A sum of squares for the XXZ model on a star with five arms

Each site has a spin ½ with Pauli matrices X, Y, Z, and a string is a product of these. Enclose the lowest eigenvalue E₀ of
  (a) H = 2X₁X₂ + 2Y₁Y₂ + 2X₁X₃ + 2Y₁Y₃ + 2X₁X₄ + 2Y₁Y₄ + 2X₁X₅ + 2Y₁Y₅ + 2X₁X₆ + 2Y₁Y₆ − Z₁Z₂ − Z₁Z₃ − Z₁Z₄ − Z₁Z₅ − Z₁Z₆
  (b) H = −2X₁X₂ − 2Y₁Y₂ − 2X₁X₃ − 2Y₁Y₃ − 2X₁X₄ − 2Y₁Y₄ − 2X₁X₅ − 2Y₁Y₅ − 2X₁X₆ − 2Y₁Y₆ + Z₁Z₂ + Z₁Z₃ + Z₁Z₄ + Z₁Z₅ + Z₁Z₆

Bounds are rounded outwards (lower ones down, upper ones up). Unless stated otherwise, percentages come from the rounded numbers as printed.

(a) Giving each term its own lowest eigenvalue, E₀ ≥ −25. The aim is to write the energy as a constant plus squares A†A, whose means cannot be negative. H is unchanged by the site permutations (2 3 4 5 6) and (2 3). Average the ground state over the group that these generate, and write ≃ between operators that then have equal means. Then H ≃ 10X₁X₂ + 10Y₁Y₂ − 5Z₁Z₂. In A†A, two strings with real coefficients leave a cross term only if they commute, and a relative factor i reverses that. Take
  A₁ = Z₁Z₂ + Z₁Z₃ + Z₁Z₄ + Z₁Z₅ + Z₁Z₆
    A₁² = 5 + 2Z₂Z₃ + 2Z₂Z₄ + 2Z₂Z₅ + 2Z₂Z₆ + 2Z₃Z₄ + 2Z₃Z₅ + 2Z₃Z₆ + 2Z₄Z₅ + 2Z₄Z₆ + 2Z₅Z₆ ≃ 5 + 20Z₂Z₃
  A₂ = 6X₁ + 5X₆ − iY₁Z₂ − iY₁Z₃ − iY₁Z₄ − iY₁Z₅ + 4iY₁Z₆ + 5iZ₁Y₆
    A₂†A₂ = 106 + 100X₁X₆ + 12Z₁Z₂ + 12Z₁Z₃ + 12Z₁Z₄ + 12Z₁Z₅ − 98Z₁Z₆ + 100Y₁Y₆ + 2Z₂Z₃ + 2Z₂Z₄ + 2Z₂Z₅ − 8Z₂Z₆ + 2Z₃Z₄ + 2Z₃Z₅ − 8Z₃Z₆ + 2Z₄Z₅ − 8Z₄Z₆ − 8Z₅Z₆ ≃ 106 + 100X₁X₂ − 50Z₁Z₂ + 100Y₁Y₂ − 20Z₂Z₃
Let W = A₁² + A₂†A₂, and compare it with the energy term by term:
operator | coefficient in W | in 10H
X₁X₂ | 100 | 100
Y₁Y₂ | 100 | 100
Z₁Z₂ | −50 | −50
Z₂Z₃ | 20 − 20 = 0 | 0
1 | 5 + 106 = 111 | 0
So 10H ≃ W − 111. As ⟨W⟩ ≥ 0, E₀ ≥ −111/10 = −11.1.

For an upper bound, take these blocks side by side (unnormalized, with Z = 1 on ↑):
  3|↑↑↑⟩ + 4|↑↑↓⟩ + 4|↑↓↑⟩ + 4|↑↓↓⟩ − 4|↓↑↑⟩ − 4|↓↑↓⟩ − 4|↓↓↑⟩ − 3|↓↓↓⟩ on sites 1, 3 and 4, with ⟨X₁⟩ = ⟨X₁X₃⟩ = ⟨X₁X₄⟩ = −56/57, ⟨Y₁⟩ = ⟨Z₁⟩ = 0, ⟨Y₁Y₃⟩ = ⟨Y₁Y₄⟩ = −8/57, ⟨Z₁Z₃⟩ = ⟨Z₁Z₄⟩ = −7/57
  |↑⟩ + |↓⟩ on site 2, with ⟨X₂⟩ = 1, ⟨Y₂⟩ = ⟨Z₂⟩ = 0
  |↑⟩ + |↓⟩ on site 5, with ⟨X₅⟩ = 1, ⟨Y₅⟩ = ⟨Z₅⟩ = 0
  |↑⟩ + |↓⟩ on site 6, with ⟨X₆⟩ = 1, ⟨Y₆⟩ = ⟨Z₆⟩ = 0
A term's mean is the product of its parts' means in the blocks. This gives ⟨H⟩ = 2·(−56/57) + 2·(−56/57) + 2·(−8/57) + 2·(−56/57) + 2·(−8/57) + 2·(−56/57) + 2·(−56/57) + 7/57 + 7/57 = −578/57 ≤ −10.1403.

Hence −11.1 ≤ E₀ ≤ −10.1403, a gap of 9.5% of the trial energy's depth below the spectrum's mean (at 0). Numerically (uncertified) E₀ ≈ −11.0000, so the upper bound has 90% of the slack. Of the unrounded lower bound's slack in the ground state, in shares rounded to add up, the squares in turn hold 100%, 0%.

(b) Term by term, E₀ ≥ −25. Average as before. Then H ≃ −10X₁X₂ − 10Y₁Y₂ + 5Z₁Z₂. Take
  A₁ = Z₁Z₃ − Z₁Z₄ + iZ₁Y₂X₃ − iZ₁X₂Y₃ − iZ₁Y₂X₄ + iZ₁X₂Y₄
    A₁†A₁ = 6 − 2Z₃Z₄ − 2Y₂Y₃ − 2X₂X₃ − 2Y₂Y₄ − 2X₂X₄ − 2Z₂Z₃ − 2X₃X₄ − 2Y₃Y₄ − 2Z₂Z₄ ≃ 6 − 6Z₂Z₃ − 6Y₂Y₃ − 6X₂X₃
  A₂ = 10Z₁ + 3Z₃ + 3Z₄ + 3Z₅ − 2Z₆ − 2iY₁X₂ + 2iX₁Y₂ − 5iY₁X₆ + 5iX₁Y₆
    A₂†A₂ = 189 + 60Z₁Z₃ + 60Z₁Z₄ + 60Z₁Z₅ − 90Z₁Z₆ − 40X₁X₂ − 40Y₁Y₂ − 120X₁X₆ − 120Y₁Y₆ + 18Z₃Z₄ + 18Z₃Z₅ − 12Z₃Z₆ + 18Z₄Z₅ − 12Z₄Z₆ − 12Z₅Z₆ − 8Z₁Z₂ + 20X₂X₆ + 20Y₂Y₆ ≃ 189 + 82Z₁Z₂ − 160X₁X₂ − 160Y₁Y₂ + 18Z₂Z₃ + 20X₂X₃ + 20Y₂Y₃
Let W = 10A₁†A₁ + 3A₂†A₂:
operator | in W | in 48H
X₁X₂ | 3·(−160) = −480 | −480
Y₁Y₂ | 3·(−160) = −480 | −480
Z₁Z₂ | 3·82 = 246 | 240
Z₂Z₃ | 10·(−6) + 3·18 = −6 | 0
Y₂Y₃ | 10·(−6) + 3·20 = 0 | 0
X₂X₃ | 10·(−6) + 3·20 = 0 | 0
1 | 10·6 + 3·189 = 627 | 0
So 48H ≃ W − 627 − 6Z₁Z₂ + 6Z₂Z₃. As ⟨W⟩ ≥ 0 and no string's mean exceeds 1 in size, E₀ ≥ (−627 − 6 − 6)/48 = −213/16 = −13.3125.

For an upper bound, start from the uniform mixture with X₁X₂ = X₁X₃ = X₁X₄ = X₁X₅ = X₁X₆ = 1. With c = cos θ and s = sin θ, U = exp(iθG/2) has U†PU = cP + i·sPG if P anticommutes with G. Apply U in turn for
  G = Y₁Z₃X₆, c₁ = 12/13, s₁ = −5/13
  G = Y₁X₂Z₆, c₂ = 12/13, s₂ = −5/13
  G = Y₁X₂Z₄, c₃ = 12/13, s₃ = −5/13
  G = Y₁Z₂X₅, c₄ = 12/13, s₄ = −5/13
Only products of the fixed strings have nonzero means in the starting state, so ⟨X₁X₂⟩ = c₁c₂c₃ = 1728/2197, ⟨Y₁Y₂⟩ = −s₄ = 5/13, ⟨X₁X₃⟩ = c₂c₃c₄ = 1728/2197, ⟨Y₁Y₃⟩ = −s₁ = 5/13, ⟨X₁X₄⟩ = c₁c₂c₄ = 1728/2197, ⟨Y₁Y₄⟩ = −s₃ = 5/13, ⟨X₁X₅⟩ = c₁c₂c₃c₄ = 20736/28561, ⟨Y₁Y₅⟩ = ⟨Z₁Z₅⟩ = 0, ⟨X₁X₆⟩ = c₁c₃c₄ = 1728/2197, ⟨Y₁Y₆⟩ = −s₂ = 5/13, ⟨Z₁Z₂⟩ = c₁c₂c₃s₄ = −8640/28561, ⟨Z₁Z₃⟩ = s₁c₂c₃c₄ = −8640/28561, ⟨Z₁Z₄⟩ = c₁c₂s₃c₄ = −8640/28561, ⟨Z₁Z₆⟩ = c₁s₂c₃c₄ = −8640/28561. This gives ⟨H⟩ = −2·(1728/2197) − 2·(5/13) − 2·(1728/2197) − 2·(5/13) − 2·(1728/2197) − 2·(5/13) − 2·(20736/28561) − 2·(1728/2197) − 2·(5/13) − 8640/28561 − 8640/28561 − 8640/28561 − 8640/28561 ≤ −12.0312.

Hence −13.3125 ≤ E₀ ≤ −12.0312, a gap of 11% of the trial energy's depth below the spectrum's mean (at 0). Numerically E₀ ≈ −13.0000, so the upper bound has 76% of the slack. The squares hold 0%, 20%, and the leftover terms 80%.